Weighted clusters for the spin-1/2 XY model on a three-coordinated hexagonal net, J = (1, 1, 1), Δ = 0

Spins 1/2 sit on an infinite three-coordinated hexagonal net. Its 3D cell has twelve sites (A1 to A12), and A11(0,1,0) is A11 shifted by (0,1,0) cells. Each cell's 18 bonds form three symmetry classes:
class 1, J₁ = 1: A1–A8, A2–A3, A4–A7, A5–A12, A6–A9, A10–A11(0,1,0) (making dimers)
class 2, J₂ = 1: A1–A2, A3–A8(−1,0,0), A4–A5, A6–A10, A7–A12(1,1,0), A9–A11 (making dimers)
class 3, J₃ = 1: A1–A11(−1,−1,−1), A2–A7(0,−2,0), A3–A4, A5–A6, A8–A10(1,0,−1), A9–A12(2,0,0) (making dimers)
H = Σ J (SˣᵢSˣⱼ + SʸᵢSʸⱼ + Δ SᶻᵢSᶻⱼ) counts each bond once, with Δ = 0 and ħ = 1. Bound the ground-state energy per site, e.

Bounds are rounded outwards (lower ones down, upper ones up). Unless stated otherwise, gaps and percentages come from the printed numbers.

Let t₁, t₂, t₃ be the means of ⟨SˣSˣ + SʸSʸ⟩ over each class and z₁, z₂, z₃ those of ⟨SᶻSᶻ⟩ over each class. Then e = 0.5 t₁ + 0.5 t₂ + 0.5 t₃. One bond splits by its total Sᶻ, with levels −0.5, 0.5, 0. Term by term, e ≥ −(3/2) × 0.5 = −0.7500.

Any state bounds e from above. These repeat a unit along the given cell vectors, perhaps with commuting or disjoint gates on top, so that interval arithmetic can evaluate them on the infinite lattice.
optimized unit | repeated by | e ≤
twelve unentangled spins | (1,0,0) (0,1,0) (0,0,1) | −0.375 + 10⁻⁶
twelve spins with 18 commuting gates exp(−iθSᶻSᶻ), one a bond, in local axes | (1,0,0) (0,1,0) (0,0,1) | −0.4180
one 12-site cluster | (1,0,0) (0,1,0) (0,0,1) | −0.4042
one 14-site and one 10-site cluster joined by three 4-site and four 3-site gates | (1,2,0) (1,0,0) (0,0,1) | −0.4217

For Anderson's cluster bound, spread one cell's total couplings, 6 for t₁, 6 for t₂, 6 for t₃, 0 for z₁, 0 for z₂ and 0 for z₃, over the matching terms in a cluster, to make an operator W. Averaged over its symmetry copies, ⟨W⟩ = 12e in the ground state, so e ≥ λ/12 for its lowest eigenvalue λ. The weights can be tuned, and other terms added with weights that cancel over equivalent places, since neither changes that average. These are six of 50 clusters tried with tuned weights, each the best trade-off of bound and simplicity in its size range, except V, picked as a weaker contrast:
I, a class-2 bond with its four neighbours: A1, A2, A3, A8, A7(0,−2,0), A11(−1,−1,−1)
II, A1 with its three neighbours and four further sites: A1, A2, A8, A11(−1,−1,−1), A3, A3(1,0,0), A9(−1,−1,−1), A10(1,0,−1)
III, A1 with its three neighbours and six further sites: A1, A2, A8, A11(−1,−1,−1), A3, A3(1,0,0), A9(−1,−1,−1), A7(0,−2,0), A10(1,0,−1), A10(−1,−2,−1)
IV, a class-1 bond with its four neighbours and six further sites: A1, A8, A2, A3(1,0,0), A10(1,0,−1), A11(−1,−1,−1), A3, A2(1,0,0), A4(1,0,0), A7(0,−2,0), A6(1,0,−1), A9(−1,−1,−1)
V, a dodecagon: A1, A2, A3, A8(−1,0,0), A10(0,0,−1), A11(0,1,−1), A1(1,2,0), A2(1,2,0), A7(1,0,0), A4(1,0,0), A3(1,0,0), A8
VI, a class-1 bond with its four neighbours and eight further sites: A1, A8, A2, A3(1,0,0), A10(1,0,−1), A11(−1,−1,−1), A3, A2(1,0,0), A4(1,0,0), A7(0,−2,0), A6(1,0,−1), A9(−1,−1,−1), A11(1,1,−1), A10(−1,−2,−1)

The table has certified lower bounds on e, with the number of free weights in brackets. The gap is from a row's best bound to the best trial state's energy, relative to that energy's magnitude, 0.4217.
cluster | sites | bonds by class | equal weights | tuned weights | added pair terms | added four-site terms | gap | seconds
I | 6 | 2+1+2 | −0.4699 | none free | none free | none free | 11% | <0.1
II | 8 | 2+3+2 | −0.4944 | −0.4598 (8) | −0.4533 (20) | not run | 7.5% | 0.3
III | 10 | 3+3+3 | −0.4654 | −0.4481 (12) | −0.4445 (36) | not run | 5.4% | 0.8
IV | 12 | 3+4+4 | −0.4784 | −0.4471 (6) | −0.4432 (16) | not run | 5.1% | 1
V | 12 | 4+4+4 | −0.4830 | −0.4830 (8) | −0.4830 (18) | not run | 15% | 0.3
VI | 14 | 5+4+4 | −0.4597 | −0.4416 (8) | −0.4380 (24) | not run | 3.9% | 10
On VI, tuned weights close 48% of the gap from −0.4597 and added pair terms 9.5%. The 10 sites of III beat the 12 of V by 0.0385.

Number the sites of VI from 1 to 14. Each row's terms share its weight evenly.
for | terms | equal weight | mean in a ground state of that W | tuned weight
t₁ | 1–2 | 1.2 | −0.266 | 4.2
t₁ | 3–7, 4–8 | 2.4 | −0.312 | 0.9
t₁ | 5–13, 6–14 | 2.4 | −0.312 | 0.9
t₂ | 1–3, 2–4 | 3 | −0.265 | 5.3
t₂ | 5–11, 6–12 | 3 | −0.351 | 0.7
t₃ | 1–6, 2–5 | 3 | −0.265 | 5.3
t₃ | 3–10, 4–9 | 3 | −0.351 | 0.7
z₁ | 1–2 | 0 | −0.052 | −1.1
z₁ | 3–7, 4–8 | 0 | −0.077 | 0.5
z₁ | 5–13, 6–14 | 0 | −0.077 | 0.6
z₂ | 1–3, 2–4 | 0 | −0.052 | −0.9
z₂ | 5–11, 6–12 | 0 | −0.107 | 0.9
z₃ | 1–6, 2–5 | 0 | −0.052 | −0.9
z₃ | 3–10, 4–9 | 0 | −0.107 | 0.9
Equal weights let t₃ be −0.351 on 3–10 but −0.265 on the equivalent 1–6. Tuning gives these two terms the weights 0.35 and 2.7, and both means become −0.296 in a mixture of the tuned W's lowest states. For total Sᶻ = 0, 1, 2, 3, 4, W's lowest levels are −5.2983, −5.2767, −5.2064, −5.0588, −4.6719, and no other sector goes below the least of them. With these rounded weights, interval Cholesky factorization proves W ≥ −5.2983, so e ≥ −0.4416.

That optimum still tells apart operators that the lattice makes equivalent. Added terms equalize the sets (a), (b) and (c) in turn, each the best of up to four tried, using six of the 16 further free weights.
set | added terms | mean just before its turn | weight
(a) | SˣSˣ + SʸSʸ on 1–4, 2–3 | 0.231 | −2
(a) | SˣSˣ + SʸSʸ on 1–7, 2–8 | 0.227 | 0.7
(a) | SˣSˣ + SʸSʸ on 11–13, 12–14 | 0.261 | 1.3
(b) | Sᶻ₁Sᶻ₄, Sᶻ₂Sᶻ₃ | −0.010 | −1.3
(b) | Sᶻ₁Sᶻ₇, Sᶻ₂Sᶻ₈ | −0.006 | 0.8
(b) | Sᶻ₁₁Sᶻ₁₃, Sᶻ₁₂Sᶻ₁₄ | 0.017 | 0.5
(c) | SˣSˣ + SʸSʸ on 1–5, 2–6 | 0.228 | −0.7
(c) | SˣSˣ + SʸSʸ on 1–14, 2–13 | 0.231 | 0
(c) | SˣSˣ + SʸSʸ on 7–10, 8–9 | 0.248 | 0.7
The 14 earlier weights are now 1.6, 2.2, 2.2, 3.8, 2.2, 4.4, 1.6, 0.9, −0.4, −0.5, 0.5, −0.5, −0.2, 0.2. With this rounding, W ≥ −5.2671, so e ≥ −0.4390, a gain of 0.0026. With unrounded weights, the three steps bring 42.4%, 41.2% and 16.4% of the gain. The table's −0.4380 comes from a separate certificate, with all 24 free weights tuned to seven decimals.

The best lower bound is the table's entry for VI with added pair terms, whose certificate isn't printed. So −0.4380 ≤ e ≤ −0.4217, which is 0.0467 to 0.0630 below the unentangled state's −0.375. Quantum Monte Carlo on 1728 sites at temperature 1/40 gives an uncertified −0.4249 ± 0.0001, 80% of the way from the lower bound to the upper.
uncertified mean | optimum of cluster VI | best trial state | difference × coefficient in e
t₁ | −0.2915 | −0.2790 | 0.0063
t₂ | −0.2922 | −0.2806 | 0.0058
t₃ | −0.2922 | −0.2838 | 0.0042
z₁ | −0.0631 | −0.0561 | 0.0000
z₂ | −0.0630 | −0.0567 | 0.0000
z₃ | −0.0630 | −0.0574 | 0.0000
The last column adds up to 0.0163, which is cluster VI's gap.

Retuning cluster IV, without added terms, at other values of Δ gives these bounds, beside some of its uncertified means:
Δ | e ≥ | z₁ | z₂ | z₃
−0.6 | −0.3957 | −0.05 | −0.04 | −0.04
−0.4 | −0.4104 | −0.06 | −0.05 | −0.05
−0.2 | −0.4276 | −0.07 | −0.06 | −0.06
0.2 | −0.4690 | −0.08 | −0.07 | −0.08
0.4 | −0.4935 | −0.09 | −0.08 | −0.09
0.8 | −0.5527 | −0.12 | −0.10 | −0.12
Used as a trial state at another Δ, the original ground state has energy e + (0.5 z₁ + 0.5 z₂ + 0.5 z₃)(Δ), which can't be below that row's bound. Since e ≤ −0.4217, Δ = 0.8 gives 0.5 z₁ + 0.5 z₂ + 0.5 z₃ ≥ (−0.5527 + 0.4217)/0.8 ≥ −0.164 and Δ = −0.6 gives 0.5 z₁ + 0.5 z₂ + 0.5 z₃ ≤ (−0.3957 + 0.4217)/(−0.6) ≤ −0.043.